A gap from dropping squares of the density: 6 electrons in 4 orbitals of thionyl imide with its H–N–S–O dihedral at 180°

Thionyl imide (HNOS, SMILES N=S=O), with its H–N–S–O dihedral at 180°. Bond lengths in Å: N–S 1.52. We keep 6 electrons in 4 localized RHF/cc-pVDZ orbitals, and freeze the other 26. Filled in the mean field: 1 = σ(N–S), 2 = π(N–S), 3 = sp(N). Empty: 4 = σ*(N–S).
H = Σ h_pq E_pq + ½ Σ (pq|rs) (E_pq E_rs − δ_qr E_ps), where E_pq = a†_p↑ a_q↑ + a†_p↓ a_q↓. It is defined by these rounded integrals, in millihartree, with h_pq = h_qp and (pq|rs) = (qp|rs) = (rs|pq). Any others are small, and are set to zero.
h11 = −3802, h22 = −2901, h33 = −3230, h44 = −2365, h13 = −229, h14 = −437, h34 = −48
(11|11) = 773, (11|22) = 534, (11|33) = 514, (11|44) = 596, (22|22) = 481, (22|33) = 471, (22|44) = 459, (33|33) = 734, (33|44) = 458, (44|44) = 529
(12|12) = 62, (13|13) = 31, (14|14) = 131, (23|23) = 38, (24|24) = 26, (34|34) = 29
(11|13) = 19, (11|14) = 85, (11|34) = 32, (22|13) = 14, (22|14) = 55, (22|34) = 12, (33|13) = 36, (33|14) = 130, (33|34) = −16, (44|13) = 12, (44|14) = 53, (44|34) = 21
(12|23) = 21, (12|24) = 1, (13|14) = 15, (13|34) = 18, (14|34) = −8, (23|24) = 7

The aim is a proved window on the lowest singlet level of one symmetry, with a gap that comes from an operator below H whose levels can be written down. The exact low levels and their states were computed first, by diagonalization. No proof relies on them, but they were used to pose the problem, and help to choose the symmetry, where to start, which bounds to try or keep and when to stop. A ket such as |22ud⟩ is the normalized, spin-adapted configuration with those occupations n1, n2, …, where u and d are single electrons that raise and lower the running spin by ½ (Condon–Shortley phases, creators in orbital order). Numbers are shown rounded, so 0.00 need not be exactly zero, and bounds are rounded outwards. Any number whose inputs aren't all shown comes from unrounded values, and a list of the lowest or largest may stop within a tie.

Setting up
Every term of H conserves the parity of n2. E₁ ≤ E₂ ≤ … are the levels of H on the 7 singlet configurations of 6 electrons with n2 even.
Measure energies from ⟨2220|H|2220⟩ = 2h11 + 2h22 + 2h33 + (11|11) + (22|22) + (33|33) + 4(11|22) + 4(11|33) + 4(22|33) − 2(12|12) − 2(13|13) − 2(23|23) = −2·3802 − 2·2901 − 2·3230 + 773 + 481 + 734 + 4·534 + 4·514 + 4·471 − 2·62 − 2·31 − 2·38 = −12064. The mean field of |2220⟩, F_pq = h_pq + Σ_r n_r [(pq|rr) − ½(pr|rq)], has F11 = −1026, F22 = −510, F33 = −595, F44 = 475 and F13 = −167, with the rest at most 2 in size.
The lowest diagonal energies:
  |2220⟩ at 0
  ⟨22ud|H|22ud⟩ = F44 − F33 − (33|44) + 2(34|34) = 475 + 595 − 458 + 2·29 = 670 (sp(N) → σ*)
  ⟨u22d|H|u22d⟩ = F44 − F11 − (11|44) + 2(14|14) = 475 + 1026 − 596 + 2·131 = 1167 (σ → σ*)
  ⟨2022|H|2022⟩ = 2F44 − 2F22 + (22|22) + (44|44) − 4(22|44) + 2(24|24) = 2·475 + 2·510 + 481 + 529 − 4·459 + 2·26 = 1196 (π² → σ*²)

A trial state for E₁
Let ψ be the normalized lowest state in a trial space of selected configurations, with the mean μ (an upper bound), the residual r = (H − μ)ψ and the variance σ² = |r|². Select |2220⟩. Then μ = 0.0 and σ² = 18800. Adding a configuration f, with residual r and Δ = H_ff − μ, should lower μ by the second-order gain √(Δ²/4 + r²) − Δ/2 ≈ r²/Δ. Each addition cancels its share of σ², but brings new residuals.
Candidates to add:
  |2202⟩: r = 29, Δ = 1629, gain 0.52, share 4%
  |2022⟩: r = 26, Δ = 1196, gain 0.56, share 4%
  |0222⟩ (σ² → σ*²): r = 131, Δ = 2182, gain 7.8, share 91%
Add |0222⟩, the best one of these for μ. Then μ = −7.8 and σ² = 1840. Instead, |2202⟩ gives μ = −0.5, σ² = 17900; |2022⟩ gives μ = −0.6, σ² = 17700. If the first level is E and the second is at least β > μ, then ⟨(H − E)(H − β)⟩ ≥ 0 gives Temple's bound E ≥ μ − σ²/(β − μ), whose last term is the loss.

Dropping every square
For any occupations ν, put ρ_pp = n_p − ν_p and, for p < q, ρ_pq = E_pq + E_qp. With a and b running over these pairs, H = c + Σ u_a ρ_a + W, where W = ½ Σ (a|b) ρ_a ρ_b and u_pq = h_pq + Σ_r [ν_r (pq|rr) − ½(pr|rq)]. Any part of W with a positive definite matrix is a sum of squares and can be dropped, as in Onsager's argument.
Take ν from |2220⟩, so that u_pq = F_pq + ½ Σ_r (ν_r − 1)(pr|rq):
  u11 = −1026 + ½(773 + 62 + 31 − 131) = −658.5
  u22 = −510 + ½(62 + 481 + 38 − 26) = −232.5
  u33 = −595 + ½(31 + 38 + 734 − 29) = −208
  u44 = 475 + ½(131 + 26 + 29 − 529) = 303.5
  u13 = −167 + ½(19 + 21 + 36 + 8) = −125
  u14 = −1 + ½(85 + 1 + 18 − 53) = 24.5
  u34 = −5.5
There W has the mean ½ Σ (pq|pq)⟨ρ_pq²⟩ = 131 + 26 + 29 = 186, so c = −186. The matrix (a|b) is positive definite, by an exact check, so W ≥ 0. That leaves the one-electron operator 2012 + Σ u_pq E_pq. Rotating the orbitals within each symmetry to diagonalize u turns its diagonal into −691.4, −232.5, −175.9 and 304.3. The lowest fillings in this sector:
  2220, one singlet: 2012 − 2·691.4 − 2·232.5 − 2·175.9 = −187.6
  2211, one singlet: −187.6 + 175.9 + 304.3 = 292.6
  2202, one singlet: −187.6 + 2·175.9 + 2·304.3 = 772.8
So E₁ ≥ −188 and E₂ ≥ 292. With β = 292, E₁ ≥ −7.8 − 1840/300 = −14.0.

Keeping squares within bonds
To keep more, split the orbitals into pieces, and keep back from W some squares within single pieces. Borrow ½ε ρ_pq² for each pair across pieces, with ε the least whole number that makes the rest positive definite given Σ ρ_pp = 0. For such a pair u ρ_pq − ½ε ρ_pq² ≥ −(|u| + ε) m, where m can be n_p + n_q, 2 or 4 − n_p − n_q, and we take these for ν_p + ν_q below, at and above 2. What remains is a sum of independent pieces, whose levels add.
The pieces are (1,4), orbital 2 and orbital 3. With nothing kept, ε = 0 and level 2 is β = 189, with three electrons in (1,4) and one electron in orbital 3. Each round scans a grid of multiples for each square, and a grid of changes to all of them at once. Each row is the best of one scan.
Changing these multiples of squares, with any others as they were (a negative one is borrowed):
  45(ρ14 − 0.1(ρ44 − ρ11))²: ε = 0, β = 235
  25(ρ11 + ρ44)²: ε = 0, β = 214
  −100ρ22²: ε = 0, β = 189
  75ρ33²: ε = 1, β = 258
  40(ρ14 − 0.1(ρ44 − ρ11))², 10(ρ11 + ρ44)², 10ρ22² and 10ρ33²: ε = 0, β = 250
Keep 75ρ33². Level 2 then has three electrons in (1,4) and one electron in orbital 3.
Changing these multiples of squares:
  20(ρ14 − 0.1(ρ44 − ρ11))²: ε = 1, β = 278
  25(ρ11 + ρ44)²: ε = 2, β = 277
  −50ρ22²: ε = 0, β = 264
  50ρ33²: ε = 0, β = 239
  25(ρ14 − 0.1(ρ44 − ρ11))²: ε = 2, β = 277
Keep 20(ρ14 − 0.1(ρ44 − ρ11))². Level 2 then has three electrons in (1,4) and one electron in orbital 3.
Changing these multiples of squares:
  25(ρ14 − 0.1(ρ44 − ρ11))²: ε = 2, β = 277
  25(ρ11 + ρ44)²: ε = 3, β = 291
  −50ρ22²: ε = 0, β = 284
  50ρ33²: ε = 0, β = 259
Keep 25(ρ11 + ρ44)². Level 2 then has three electrons in (1,4) and one electron in orbital 3.
Changing these multiples of squares:
  25(ρ14 − 0.1(ρ44 − ρ11))²: ε = 3, β = 296
  10(ρ11 + ρ44)²: ε = 2, β = 282
  −50ρ22²: ε = 2, β = 297
  50ρ33²: ε = 0, β = 284
Keep −50ρ22². Level 2 then has three electrons in (1,4) and one electron in orbital 3.
Keeping 20(ρ14 − 0.1(ρ44 − ρ11))² + 25(ρ11 + ρ44)² − 50ρ22² + 75ρ33², an exact check allows ε = 2. The pairs across pieces take c to −205 and the u_pp to −529.5, −228.5, −79 and 303.5. Each piece's levels, for 0, 1, 2, … electrons:
  (1,4): 1160; 574, 1410; singlets 38, 914, 1711 and triplet 834; 348, 1184; 708
  orbital 2: 257; 178.5; 0
  orbital 3: 458; 154; 0
The lowest sums that can be a singlet:
  nothing excited: −205 + 38.1 + 0 + 0 = −166.9
  three electrons in (1,4) and one electron in orbital 3: −205 + 348.4 + 0 + 154 = 297.4
  three electrons in (1,4) and one electron in orbital 2: −205 + 348.4 + 178.5 + 0 = 321.9
So E₁ ≥ −167 and E₂ ≥ 297. With β = 297, E₁ ≥ −7.8 − 1840/305 = −13.9.

Keeping the Coulomb terms
For a diagonal bound, keep back C = ½κ Σ (pp|qq) ρ_pp ρ_qq − ½η Σ ρ_pp² from W, and borrow ½ε ρ_pq² for each p < q, with ε large enough that the rest is positive definite given Σ ρ_pp = 0. Since ρ_pq is at most m = 2 − |n_p + n_q − 2| in size, H is at least the diagonal B = c + Σ u_pp ρ_pp + C − Σ |u_pq| m − ½ε Σ m². Scan 21 pairs of κ and η. With β for level 2 of B, these rows have the best pair and some others:
  κ = 0 and η = 0: ε = 0, β = 165
  κ = 0.5 and η = 0: ε = 0, β = 252
  κ = 0.5 and η = 5: ε = 0, β = 247
  κ = 0.5 and η = 10: ε = 0, β = 242
  κ = 0.5 and η = 20: ε = 0, β = 232
  κ = 0.5 and η = 40: ε = 0, β = 212
  κ = 0.8 and η = 0: ε = 60.5, β = 62
With κ = 0.5 and η = 0, an exact check allows ε = 0, and B is lowest in this sector for these occupations:
  2220, one singlet: −186 + 0 + 0 − 60 + 0 = −246
  2211, one singlet: −186 + 511.5 + 86.75 − 160.5 + 0 = 251.75
  1221, one singlet: −186 + 962 + 27.5 − 179.5 + 0 = 624
So E₁ ≥ −246 and E₂ ≥ 251. With β = 251, E₁ ≥ −7.8 − 1840/259 = −15.0.

Giving the squares back to the lowest configurations
On |2220⟩, |22ud⟩ and |u22d⟩, B is −246, 252 and 624, whereas H_ff is 0, 670 and 1167. On the rest, B ≥ 922. Of four such sets of lowest configurations that were tried, this one best combines a wide gap with a small matrix.
Let i and j run over a model space, and on the span of the other configurations let H be at least a diagonal matrix with entries b_f > e. Completing the square in their amplitudes folds them into the effective Hamiltonian M_ij = H_ij − Σ_f H_if H_fj/(b_f − e) (Löwdin's partitioning). As H − e has no more negative eigenvalues than M − e, and M falls as e rises, level k is at least the lesser of e and M's k-th eigenvalue.
Fold into |2220⟩, |22ud⟩ and |u22d⟩, with b_f = B_f and e = 605. This e is a round value near the best one, which was found numerically. The largest terms:
  |2202⟩: couplings 29, 55, −25; H_ff = 1629, b_f − e = 318
  |2022⟩: couplings 26, −9.9, −1.4; H_ff = 1196, b_f − e = 373
  |u2d2⟩: couplings 11, 96, 24; H_ff = 1697, b_f − e = 511
  |0222⟩: couplings 131, −21, −47; H_ff = 2182, b_f − e = 944
Then:
  M11 = 0 − 131²/944 − 29²/318 − 26²/373 − … = −23
  M22 = 670 − 96²/511 − 55²/318 − 21²/944 − … = 642
  M33 = 1167 − 47²/944 − 25²/318 − 24²/511 − … = 1162
  M13 = −1 + 131·47/944 + 29·25/318 − 11·24/511 + … = 7
  M12 = 3 − 29·55/318 + 131·21/944 − 11·96/511 + … = −1
M's lower triangle:
  |2220⟩: −23
  |22ud⟩: −1, 641.7
  |u22d⟩: 7, 138, 1162
Its eigenvalues are −23, 607 and 1196. So E₂ ≥ 605. With β = 605, E₁ ≥ −7.837 − 1840/613 = −10.84.

Improving the trial state for E₁
Candidates to add:
  |22ud⟩: r = 0.998·2.8 + 0.060·21 = 4.1, Δ = 678, gain 0.025, share 0.9%
  |2202⟩ (sp(N)² → σ*²): r = 0.998·29 − 0.060·31 = 27, Δ = 1637, gain 0.45, share 40%
  |2022⟩: r = 0.998·26 − 0.0597·62 = 22.25, Δ = 1204, gain 0.41, share 27%
  |u2d2⟩ (σ sp(N) → σ*²): r = 0.0597·218 + 0.998·11.3 = 24.3, Δ = 1705, gain 0.35, share 32%
Add |2202⟩, |2022⟩ and |u2d2⟩, the best three of these for the window. Then μ = −9.1692 and σ² = 4.81. So E₁ ≥ −9.16918 − 4.81/614 = −9.1771.

Result
So E₁ lies in [−9.1771, −9.1691], a window of 0.008. Diagonalization gives E₁ = −9.17419 and E₂ = 620 (computed).
Temple's loss with each β, for the states with σ² = 1840 and 4.81:
  no squares kept, β = 292: 6.1 and 0.016
  squares within bonds, β = 297: 6.0 and 0.016
  Coulomb terms, β = 251: 7.1 and 0.018
  folding, β = 605: 3.0 and 0.0078
  the exact E₂, β = 620: 2.9 and 0.0076

A second case: 8 electrons in 6 orbitals of thionyl imide with its N–S–O angle at 120°

Thionyl imide (HNOS, SMILES N=S=O), with its N–S–O angle set to 120°. Bond lengths in Å: N–S 1.52; S–O 1.44; N–H 1.01. We keep 8 electrons in 6 delocalized RHF/cc-pVDZ orbitals, named by their main parts, and freeze the other 24. Filled in the mean field: 1 = σ(N–H), 2 = sp(S), 3 = p(O) + π(N–S), 4 = p(O) − π(N–S). Empty: 5 = π*(N–S–O), 6 = σ*(N–H).
Now H has these integrals:
h11 = −3431, h22 = −3138, h33 = −2896, h44 = −2839, h55 = −2722, h66 = −2292, h12 = 39, h16 = −317, h26 = 37, h34 = 185, h35 = 57, h45 = 155
(11|11) = 741, (11|22) = 281, (11|33) = 263, (11|44) = 384, (11|55) = 372, (11|66) = 660, (22|22) = 600, (22|33) = 360, (22|44) = 303, (22|55) = 383, (22|66) = 250, (33|33) = 438, (33|44) = 387, (33|55) = 389, (33|66) = 244, (44|44) = 428, (44|55) = 401, (44|66) = 353, (55|55) = 423, (55|66) = 343, (66|66) = 658
(12|12) = 23, (13|13) = 6, (14|14) = 25, (15|15) = 20, (16|16) = 156, (23|23) = 31, (24|24) = 7, (25|25) = 51, (26|26) = 5, (34|34) = 135, (35|35) = 86, (36|36) = 3, (45|45) = 123, (46|46) = 12, (56|56) = 12
(11|12) = −82, (11|16) = 55, (11|26) = −7, (11|34) = −115, (11|35) = 39, (11|45) = −142, (22|12) = 51, (22|16) = 23, (22|26) = −1, (22|34) = −25, (22|35) = −89, (22|45) = 32, (33|12) = 12, (33|16) = 40, (33|26) = −5, (33|34) = 68, (33|35) = 8, (33|45) = 61, (44|12) = −16, (44|16) = 77, (44|26) = −11, (44|34) = 3, (44|35) = 55, (44|45) = −25, (55|12) = −2, (55|16) = 77, (55|26) = −10, (55|34) = −21, (55|35) = 1, (55|45) = −23, (66|12) = −72, (66|16) = 8, (66|26) = 1, (66|34) = −102, (66|35) = 39, (66|45) = −130
(12|16) = −6, (12|26) = 1, (12|34) = 14, (12|35) = −21, (12|45) = 29, (13|14) = −12, (13|15) = 9, (13|23) = 3, (13|25) = −7, (13|36) = 3, (13|46) = −6, (13|56) = 7, (14|15) = −21, (14|23) = −2, (14|24) = −2, (14|25) = 10, (14|36) = −6, (14|46) = 13, (14|56) = −14, (15|23) = −4, (15|24) = 4, (15|25) = −2, (15|36) = 6, (15|46) = −12, (15|56) = 14, (16|26) = −26, (16|34) = −30, (16|35) = 21, (16|45) = −49, (23|24) = −11, (23|25) = −38, (23|36) = −1, (23|46) = 1, (24|25) = 13, (24|36) = 1, (24|46) = −2, (24|56) = 2, (25|36) = −1, (25|46) = 3, (25|56) = −4, (26|34) = 3, (26|35) = −4, (26|45) = 7, (34|35) = 40, (34|45) = 104, (35|45) = −11, (36|46) = −5, (36|56) = 5, (46|56) = −11

The aim is a proved window on the lowest singlet level of one symmetry, with a gap that comes from an operator below H whose levels can be written down. Again the exact levels and states were used to pose the problem, and help to choose the symmetry, where to start, which bounds to try or keep and when to stop.

Setting up
Every term of H conserves the parity of n3 + n4 + n5. E₁ ≤ E₂ ≤ … are the levels of H on the 57 singlet configurations of 8 electrons with n3 + n4 + n5 even.
Measure energies from ⟨222200|H|222200⟩ = −14943. The mean field of |222200⟩ has F11 = −888, F22 = −711, F33 = −610, F44 = −430, F55 = 88 and F66 = 546, with the rest at most 1 in size.
The lowest diagonal energies:
  |222200⟩ at 0
  ⟨222ud0|H|222ud0⟩ = F55 − F44 − (44|55) + 2(45|45) = 88 + 430 − 401 + 2·123 = 363
  ⟨22u2d0|H|22u2d0⟩ = F55 − F33 − (33|55) + 2(35|35) = 88 + 610 − 389 + 2·86 = 481
  |222020⟩ at 529

A trial state for E₁
Select |222200⟩. Then μ = 0.0 and σ² = 61100.
Candidates to add:
  |222020⟩: r = 123, Δ = 529, gain 27, share 25%
  |220220⟩: r = 86, Δ = 873, gain 8.4, share 12%
  |u22dud⟩: r = 61, Δ = 1085.5, gain 3.4, share 6%
  |022202⟩ (σ² → σ*²): r = 156, Δ = 1939, gain 12, share 40%
Add |222020⟩, |220220⟩ and |022202⟩, the best three of these for μ. Then μ = −42.4 and σ² = 13900.

Dropping every square
Take ν from |222200⟩, so that u_pq = F_pq + ½ Σ_r (ν_r − 1)(pr|rq):
  u11 = −888 + ½(741 + 23 + 6 + 25 − 20 − 156) = −578.5
  u22 = −711 + ½(23 + 600 + 31 + 7 − 51 − 5) = −408.5
  u33 = −610 + ½(6 + 31 + 438 + 135 − 86 − 3) = −349.5
  u44 = −430 + ½(25 + 7 + 135 + 428 − 123 − 12) = −200
  u55 = 88 + ½(20 + 51 + 86 + 123 − 423 − 12) = 10.5
  u66 = 546 + ½(156 + 5 + 3 + 12 − 12 − 658) = 299
  u16 = 1 + ½(55 + 1 + 3 + 13 − 14 − 8) = 26
  u34 = −1 + ½(−12 − 11 + 68 + 3 + 11 + 5) = 31
  u35 = 0 + ½(9 − 38 + 8 + 104 − 1 − 5) = 38.5
  u45 = 0 + ½(−21 + 13 + 40 − 25 + 23 + 11) = 20.5
  u12 = −2, u26 = −4.5
There W has the mean ½ Σ (pq|pq)⟨ρ_pq²⟩ = 20 + 156 + 51 + 5 + 86 + 3 + 123 + 12 = 456, so c = −456. The rounded matrix (a|b) is positive definite, by an exact check, once 1 is added to each (pq|pq) with p < q. As ρ_pq² ≤ 4, this shows that W ≥ −½·1·4·15 = −30. That leaves the one-electron operator 2587 + Σ u_pq E_pq. Rotating the orbitals within each symmetry to diagonalize u turns its diagonal into −579.3, −408.5, −358.8, −197.4, 17.2 and 299.8. The lowest fillings in this sector:
  222200, one singlet: 2587 − 2·579.3 − 2·408.5 − 2·358.8 − 2·197.37 = −500.9
  222110, one singlet: −500.94 + 197.4 + 17.17 = −286.4
  221210, one singlet: −500.94 + 358.8 + 17.17 = −125.0
So E₁ ≥ −501 and E₂ ≥ −287. With β = −287, which isn't above μ, there's no bound yet.

Keeping the Coulomb terms
Scan 21 pairs of κ and η. With β for level 2 of B, these rows have the best pair and some others:
  κ = 0 and η = 0: ε = 1, β = −429
  κ = 0.5 and η = 0: ε = 172, β = −2902
  κ = 0.8 and η = 0: ε = 807.5, β = −13041
  κ = 1 and η = 5: ε = 13806.5, β = −221025
  κ = 1 and η = 10: ε = 6804, β = −109005
  κ = 1 and η = 20: ε = 3303.5, β = −53037
  κ = 1 and η = 40: ε = 1555.5, β = −25149
With κ = 0 and η = 0, an exact check allows ε = 1, and B is lowest in this sector for these occupations:
  222200, one singlet: −456 + 0 + 0 − 179 − 16 = −651
  222110, one singlet: −456 + 210.5 + 0 − 171.5 − 12 = −429
  221210, one singlet: −456 + 360 + 0 − 189.5 − 12 = −297.5
So E₁ ≥ −651 and E₂ ≥ −429. With β = −429, which isn't above μ, there's no bound yet.

Giving the squares back to the lowest configurations
On |222200⟩, |222ud0⟩, |22u2d0⟩, |222020⟩, |22ud20⟩, |220220⟩ and |2u220d⟩, B is −651, −429, −297.5, −215, −79.5, 48 and 84.5, whereas H_ff is 0, 363, 481, 529, 790, 873 and 1017. On the rest, B ≥ 232. Of six such sets of lowest configurations that were tried, this one best combines a wide gap with a small matrix.
Fold into |222200⟩, |222ud0⟩, |22u2d0⟩, |222020⟩, |22ud20⟩, |220220⟩ and |2u220d⟩, with b_f = B_f and e = 160. This e is a round value near the best one, which was found numerically. The largest terms:
  |2u2udd⟩: couplings 6.9, 2.4, −2.4, 12, 4.9, 0, −169; H_ff = 1301.5, b_f − e = 138.5
  |2u2dud⟩: couplings −10, 1.4, 2.8, −3, −2.8, 0, 132; H_ff = 1148.5, b_f − e = 138.5
  |2u202d⟩: couplings 0, 11, 0, 4.2, 5, 0, 123; H_ff = 1410, b_f − e = 360.5
  |2ud2ud⟩: couplings 5, 2.8, 6.4, 0, 2.1, 4, −121; H_ff = 1507.5, b_f − e = 270
  |202220⟩: couplings 51, −18, 54, 7, 16, 31, −5.7; H_ff = 1191, b_f − e = 150
  |u2220d⟩: couplings 1.4, −84, 35, 0, 0, 0, 21; H_ff = 1086, b_f − e = 73
  |u22udd⟩: couplings −64, 0, 29, −85, −26, 0, −31; H_ff = 1322.5, b_f − e = 287
Then:
  M11 = 0 − 156²/949 − 51²/150 − 64²/287 − … = −78
  M22 = 363 − 84²/73 − 156²/1171 − 86²/509 − … = 219
  M33 = 481 − 54²/150 − 156²/1302.5 − 35²/73 − … = 405
  M44 = 529 − 85²/287 − 156²/1385 − 42²/636.5 − … = 475
  M23 = 0 + 84·35/73 + 18·54/150 − 29·33/418.5 + … = 46
M's lower triangle:
  |222200⟩: −78
  |222ud0⟩: 4, 219
  |22u2d0⟩: −11, 46, 405
  |222020⟩: 95, 1, −133, 475
  |22ud20⟩: −3, 147, 114, −55, 745
  |220220⟩: 72, −58, −24, 129, −140, 831
  |2u220d⟩: 6, 32, −14, 6, 4, 5, 518
Its lowest eigenvalues are −97, 172, 291, 506 and 536. So E₂ ≥ 160. With β = 160, E₁ ≥ −42.4 − 13900/202 = −112.
Keeping squares within bonds was also tried, and gives β = −331 (computed), so it isn't used.

Improving the trial state for E₁
Candidates to add:
  |22u2d0⟩: r = 0.195·147 + 0.063·9.9 = 29, Δ = 523, gain 1.6, share 6%
  |22ud20⟩: r = 0.976·16 + 0.20·49 + 0.063·141 = 34, Δ = 832, gain 1.4, share 8%
  |202220⟩ (sp(S)² → π*²): r = 0.976·51 − 0.063·31 − 0.20·7 = 46, Δ = 1233, gain 1.7, share 15%
  |u22udd⟩: r = −0.976·64 + 0.20·85 + 0.077·85 = −39, Δ = 1365, gain 1.1, share 11%
  |u22dud⟩: r = 0.976·61 − 0.20·21 − 0.077·21 = 54, Δ = 1128, gain 2.6, share 21%
  |u2d2ud⟩: r = −0.976·27 + 0.077·7 + 0.063·7 = −25.4, Δ = 1266, gain 0.51, share 5%
  |ud2202⟩ (σ sp(S) → σ*²): r = 0.976·36.8 + 0.077·52 = 39.9, Δ = 2036, gain 0.78, share 11%
  |022022⟩: r = −0.195·156 − 0.077·123 = −39.9, Δ = 2508, gain 0.63, share 11%
Add all but |22u2d0⟩ and |u22udd⟩, the best six of these for the window. Then μ = −50.0 and σ² = 2960. So E₁ ≥ −49.99 − 2960/210 = −64.1. Choosing by gain gives μ = −50.57, σ² = 4300, E₁ ≥ −71.0. Choosing by share gives μ = −50.2, σ² = 2970, E₁ ≥ −64.4. From here, aim for a window of at most 5 on E₁.
The largest |r| are 29 on |u22udd⟩, 23 on |22u2d0⟩ and 15 on |020222⟩. Totals above each cut:
  above 20: two configurations, gain 1.6, share 46%
  above 10: eight configurations, gain 2.1, share 77%
  above 5: 19 configurations, gain 2.4, share 97%
  above 2: 26 configurations, gain 2.5, share 99.4%
This step's goal is to bring the window on E₁ below 4.6. Of the cuts on |r| that were tried (20, 10 and 5), take the highest that meets the goal. Add all above 10, which takes the trial space from 10 to 18 configurations. Then μ = −52.26 and σ² = 751. So E₁ ≥ −52.26 − 751/212 = −55.81.

Result
So E₁ lies in [−55.81, −52.26], a window of 3.55. Diagonalization gives E₁ = −52.645 and E₂ = 277 (computed).
Temple's loss with each β, for the states with σ² = 13900 and 751:
  no squares kept, β = −287: no bound
  Coulomb terms, β = −429: no bound
  folding, β = 160: 69 and 3.5
  the exact E₂, β = 277: 44 and 2.3